A bulk donor with uniaxial chiral spin–orbit coupling, in a Zeeman field

In effective atomic units, H = ½p² + 1.5(σ_xp_x + σ_yp_y) + σ_zp_z − ½σ_z − 1/r, with Pauli matrices σ. Enclose E, the second level with J_z = L_z + σ_z/2 = 1/2, in the 3D continuum.

Bounds are rounded outwards (lower ones down, upper ones up). Gaps and percentages come from the printed numbers.

Without the attraction, H₀ has the lowest band ½p² − √((1.5p_x)² + (1.5p_y)² + (p_z − 0.5)²). At its minimum the spin makes an angle with the field whose cosine is 0.4, and the energy is E₀ = −1.5²/2 − 0.5²/2.5 = −1.225.

Giving 0.125p² to the attraction puts its second level in this sector, n = 2, at −0.125/0.25. Then the band of H₀ − 0.125p² starts at −1.5²/1.5 − 0.75·0.5²/2.5 = −1.575. Together, E ≥ −2.0750.

To prove E ≥ ε, show that H − ε has at most one negative eigenvalue. For a share t of the kinetic energy, write H − ε = [t(p² + λ²)/2 − 1/r] + W. The bracket is diagonal in the Sturmians, which are Coulomb functions with the common exponent λ and ⟨1/r⟩ = 1, here times i^ℓ. Its entries are tλn − 1, with n = radial nodes + ℓ + 1, so only the first few are negative. If W ≥ 0, then W ≥ WP(PWP)⁻¹PW for any projector P (Aronszajn), and with P on a few Sturmians that leaves a finite matrix.

Now P takes all Sturmians with n ≤ N. The upper bound is Rayleigh–Ritz's in the same shells, with its own λ, and both are checked in interval arithmetic.
N | functions | λ | t | lower | upper | gap/binding | seconds, given λ
2 | 4 | 1.9 | 0.22 | −1.92 | −0.62 | 3.8 | 0.009
3 | 9 | 1.9 | 0.17 | −1.75 | −1.39 | 1.0 | 0.01
5 | 25 | 1.9 | 0.13 | −1.623 | −1.536 | 0.25 | 0.01
7 | 49 | 1.5 | 0.15 | −1.5783 | −1.5635 | 0.043 | 0.01
10 | 100 | 1.5 | 0.147 | −1.57011 | −1.56928 | 0.0024 | 0.03
14 | 196 | 1.5 | 0.147 | −1.5696510 | −1.5696362 | 4.3e-5 | 0.07
20 | 400 | 1.5 | 0.14 | −1.569643827 | −1.569643790 | 1.1e-7 | 0.2
The binding energy obeys 0.344643790 ≤ E₀ − E ≤ 0.344643827, and relative gaps use its lower end. The earlier lower bound falls short of the best upper one by 147% (shared kinetic energy).

Keeping only the lowest angular momenta, at N = 14 and the same λ, with t searched afresh:
max ℓ | its weight in ψ at N = 20 (uncertified) | lower | upper
0 | 0.0424 | −2.16 | −0.62
1 | 0.4022 | −1.92 | −1.41
2 | 0.3655 | −1.74 | −1.478
3 | 0.0837 | −1.640 | −1.530
4 | 0.0763 | −1.604 | −1.552

The best Ritz function's moments (uncertified) are ⟨1/r⟩ ≈ 0.579, ⟨r⟩ ≈ 2.10, ⟨σ_xp_x + σ_yp_y⟩ ≈ −1.08, ⟨σ_zp_z⟩ ≈ −0.468 and ⟨σ_z⟩ ≈ 0.474.

Other levels, bounded the same way:
sector | level | lower | upper | level − E ≥ | ≤
J_z = −1/2 | 1 | −2.03912 | −2.03910 | −0.46948 | −0.46945
J_z = 3/2 | 1 | −1.73056 | −1.73050 | −0.16092 | −0.16085
J_z = −3/2 | 1 | −1.66463 | −1.66462 | −0.09499 | −0.09497
J_z = 1/2 | 1 | −2.25679 | −2.25678 | −0.68715 | −0.68713

Varying a factor on the coupling:
factor | E₀ | binding at least | at most
0.3 | −0.545 | 0.15179 | 0.15180
0.7 | −0.7553 | 0.30028 | 0.30031
1 | −1.225 | 0.34464 | 0.34465
1.4 | −2.256 | 0.34587 | 0.34589